Cutting a C₂₂H₁₆ anion with four hexagons into fragments: lower bounds in the Hubbard model

The neutral parent is C₂₂H₁₆, with the SMILES C=Cc1ccc2cc3c(-c4ccccc4)cccc3cc2c1. Its 22 carbons, numbered in that order, have one π orbital each, and the 25 bonds are 1–2–…–15, 16–17–…–22, 3–22, 6–21, 8–19, 9–16 and 10–15. The Hamiltonian is H = −t Σ hᵢⱼ + U Σ nᵢ↑nᵢ↓, where hᵢⱼ = Σσ (c†ᵢσ cⱼσ + h.c.) hops along a bond. Here t = 1 and U = 6, so energies are in units of t.

We bound E₀, the lowest energy of this finite lattice model with 23 π electrons, using interacting pieces of at most six atoms.

Bounds are rounded outwards (lower ones down, upper ones up, after a tiny safety margin that can shift even round values). Gaps and percentages come from the printed numbers.

From above, the best determinant found gives −2.916 and a matrix-product state of bond dimension 300 gives E₀ ≤ −5.907, with a hopping energy of −19.9. For a lower bound, put xᵢ = nᵢ − 1 and qᵢ = xᵢ²/2. Since Σxᵢ = 1, the on-site terms equal 6Σqᵢ + 3, and any multiple μ(Σxᵢ − 1) can be subtracted. If H is cut into pieces, E₀ is at least the sum of their lowest eigenvalues, each taken over all electron numbers N and spins S (Anderson's bound).

Start with the bonds. Each term is shared equally among those of the 25 pieces that contain it. Here μ = 3, which leaves a constant of 6. Like pieces share a row.

piece | how many | N, S | energy ≥
−h₁₂ + 6q₁ + 3q₂ − 3x₁ − (3/2)x₂ | 1 | 3, 1/2 | −1.0001
−h₂₃ + 3q₂ + 2q₃ − (3/2)x₂ − x₃ | 13 | 2, 0 | −1.1249
−h₄₅ + 3(q₄ + q₅) − (3/2)(x₄ + x₅) | 7 | 2, 0 or 3, 1/2 | −1.0001
−h₆,₂₁ + 2(q₆ + q₂₁) − (x₆ + x₂₁) | 4 | 2, 0 | −1.2361

So E₀ ≥ 6 − 1.0001 − 13×1.1249 − 7×1.0001 − 4×1.2361 = −21.5689. The pieces' ground states disagree: ⟨q₂⟩ is 0.122 in {2, 3} but 0.250 in {1, 2} (the symmetry-averaged trial state has 0.063). Moving a little of a term to the piece where it contributes the higher energy raises the sum.

The next table tunes the shares, then adds a free-electron piece that spans the whole graph (its minimum is −Σ|one-electron levels|), and then lets overlapping pieces trade terms Sᵢ·Sⱼ, xᵢxⱼ and longer hops that cancel in the sum. Each entry has its own tuned μ. A piece that lies inside a larger one is dropped. A linking piece is a bond that those rings miss, with its neighbours if that makes at most six.

pieces | how many | atoms in each | equal | tuned | free piece | trades | gap/hopping energy | seconds
bonds | 25 | 2 | −21.57 | −21.32 | −17.12 | −17.12 | 56% | 3.3
stars (an atom and its neighbours) | 21 | 3–4 | −10.95 | −9.21 | −9.21 | −9.08 | 16% | 7.9
connected triples | 35 | 3 | −12.74 | −11.27 | −11.26 | −11.12 | 26% | 10
hexagons with linking pieces | 6 | 5–6 | −8.69 | −8.06 | −8.06 | −7.91 | 10% | 21
connected sets of four | 56 | 4 | −12.11 | −8.76 | −8.76 | −8.43 | 13% | 100
bonds with all their neighbours | 24 | 4–6 | −10.44 | −8.16 | −8.16 | −7.88 | 9.9% | 64

For the bonds with all their neighbours, the three steps remove 50%, 0% and 6% of the equal shares' gap.

Here is a whole certificate on the hexagons with linking pieces, with the shares from the column “tuned” rounded. Here μ = 1.7, which leaves a constant of 4.7. A piece's slack is its mean in the trial state less its bound.

piece | copies | N, S | energy ≥ | slack
−(h₁₂ + h₂₃) − 0.4h₃₄ − 0.3h₃,₂₂ + 6(q₁ + q₂) + 3.6q₃ + q₄ + 0.6q₂₂ − 1.7(x₁ + x₂) − 0.8x₃ − 0.3x₄ − 0.2x₂₂ | 1 | 6, 0 | −1.309 | 0.164
−0.6(h₃₄ + h₆,₂₁) − 0.7h₃,₂₂ − (h₄₅ + h₅₆ + h₂₁,₂₂) + 2.4q₃ + 5q₄ + 6q₅ + 3.1q₆ + 3.3q₂₁ + 5.4q₂₂ − 0.9(x₃ + x₆ + x₂₁) − 1.4x₄ − 1.7x₅ − 1.5x₂₂ | 1 | 7, 1/2 | −2.593 | 0.500
−(h₆₇ + h₇₈ + h₁₉,₂₀ + h₂₀,₂₁) − 0.4h₆,₂₁ − 0.5h₈,₁₉ + 2.9q₆ + 6(q₇ + q₂₀) + 3(q₈ + q₁₉) + 2.7q₂₁ − 0.8(x₆ + x₈ + x₂₁) − 1.7(x₇ + x₂₀) − 0.7x₁₉ | 1 | 6, 0 | −2.756 | 0.706
−0.6h₈₉ − h₉,₁₀ − 0.4(h₉,₁₆ + h₁₀,₁₁ + h₁₀,₁₅) + 0.9q₈ + 4.4q₉ + 3.9q₁₀ + 0.7(q₁₁ + q₁₅ + q₁₆) − 0.3x₈ − x₉ − 0.8x₁₀ − 0.2(x₁₁ + x₁₅ + x₁₆) | 1 | 6, 0 | −1.474 | 0.375
−0.4h₈₉ − 0.5h₈,₁₉ − 0.6h₉,₁₆ − (h₁₆,₁₇ + h₁₇,₁₈ + h₁₈,₁₉) + 2.1q₈ + 1.6q₉ + 5.3q₁₆ + 6(q₁₇ + q₁₈) + 3q₁₉ − 0.6x₈ − 0.7x₉ − 1.5x₁₆ − 1.7(x₁₇ + x₁₈) − x₁₉ | 1 | 7, 1/2 | −2.318 | 0.382
−0.6(h₁₀,₁₁ + h₁₀,₁₅) − (h₁₁,₁₂ + h₁₂,₁₃ + h₁₃,₁₄ + h₁₄,₁₅) + 2.1q₁₀ + 5.3(q₁₁ + q₁₅) + 6(q₁₂ + q₁₃ + q₁₄) − 0.9x₁₀ − 1.5(x₁₁ + x₁₅) − 1.7(x₁₂ + x₁₃ + x₁₄) | 1 | 7, 1/2 | −2.400 | 0.117

So E₀ ≥ 4.7 − 1.309 − 2.593 − 2.756 − 1.474 − 2.318 − 2.400 = −8.150. The slacks add up to 2.244, which is this certificate's gap up to rounding, and 31% of that lies in the piece on {6, 7, 8, 19, 20, 21}. The best entry in the table of all the cuts gives −7.88 ≤ E₀ ≤ −5.907.